Glauber dynamics of the hard-core gas on the triangular lattice

Every site of the triangular lattice (each site has 6 neighbours) has a particle (●) or none (○). A configuration's weight has a factor 0 per bond with both ends occupied and 1/8 per particle. At rate 1 each site is redrawn given the rest. Bound the generator's least nonzero decay rate Δ, for all large periodic systems whose sides are multiples of 6 cells.

All bounds and ranges are rounded outwards (lower limits down, upper ones up). The percentage width comes from the printed bounds.

Dobrushin's bound. A one-site difference between two coupled copies heals at rate 1. It spreads to a neighbour no faster than its influence, the total variation by which it changes that neighbour's law. So Δ ≥ 1 − Σ influence. Throughout, outside neighbours are treated as independent, even if shared or adjacent, which only adds cases. A site's law, as one neighbour (the partner) changes, with one row for each value of its odds:
other neighbours | odds ●:○ without the partner | P(●) if the partner is ●, ○ | influence
●●●●● | 0:1 | 0, 0 | 0
○○○○○ | 1:8 | 0, 1/9 | 1/9
Here 1 − (6·1/9) gives Δ ≥ 1/3.

Pairs. Minus the generator is a sum H of projectors hₓ = 1 − (conditional average over site x), which commute unless adjacent, so H² ≥ H + Σ{h,h′} over bonds. Also {h,h′} ≥ −c(h + h′), with c the two sites' maximal correlation given the rest. The largest distinct values:
their odds without each other | joint weights | c²
1:8, 1:8 | [[0,1], [1,8]] | 1²/(1·9·1·9) = 1/81
So the largest c equals the largest influence, and this gains nothing on Dobrushin.

Clusters. A semidefinite program shares the products in H² among the bonds and the connected sets of k sites, so that each set's Σb{h,h′} + Σah is ≥ 0 for every boundary. Then Δ ≥ 1 − Σa, summed over the sets that contain a site.
k | shapes | boundary cases | Δ ≥ (each a constant) | Δ ≥ (each a depends on the neighbours) | unknowns in the latter | seconds
2 | 1 | 2 | 0.333 | 0.333 | 1 | 0.01
3 | 2 | 10 | 0.666 | 0.666 | 7 | 0.02
4 | 4 | 37 | 0.679 | 0.679 | 23 | 0.07
5 | 8 | 162 | 0.688 | 0.688 | 77 | 0.3
Without the positive products of non-neighbours, k = 5 gives 0.668.

Upper bound. Δ ≤ ⟨H²⟩/⟨H⟩ for any test function. Take Σεₓuₓ, with u = 1, 0 on ●, ○ and ε having phases in multiples of π/3 whose differences have mean cosine −1/2 (averaging over the pattern's symmetric images gives every such bond that mean). With dₓ = hₓuₓ, the ratio is 1 + 2Σ_bonds Re(ε*ε′)⟨dd′⟩/Σ_sites |ε|²⟨d²⟩. Each average lies between its extremes over all boundary conditions of a surrounding patch:
patch | ⟨d²⟩ | ⟨dd′⟩ | Δ ≤
10 sites (0.02 s) | 0.055 to 0.0988 | 0.00458 to 0.00988 | 0.861
14 sites (0.03 s) | 0.055 to 0.0915 | 0.00458 to 0.00915 | 0.850
20 sites (0.4 s) | 0.055 to 0.0634 | 0.00458 to 0.00729 | 0.784
Per cell, the last is 1 + (−3·0.00458)/(0.0634). So 0.688 ≤ Δ ≤ 0.784, a width of 12% of the upper bound.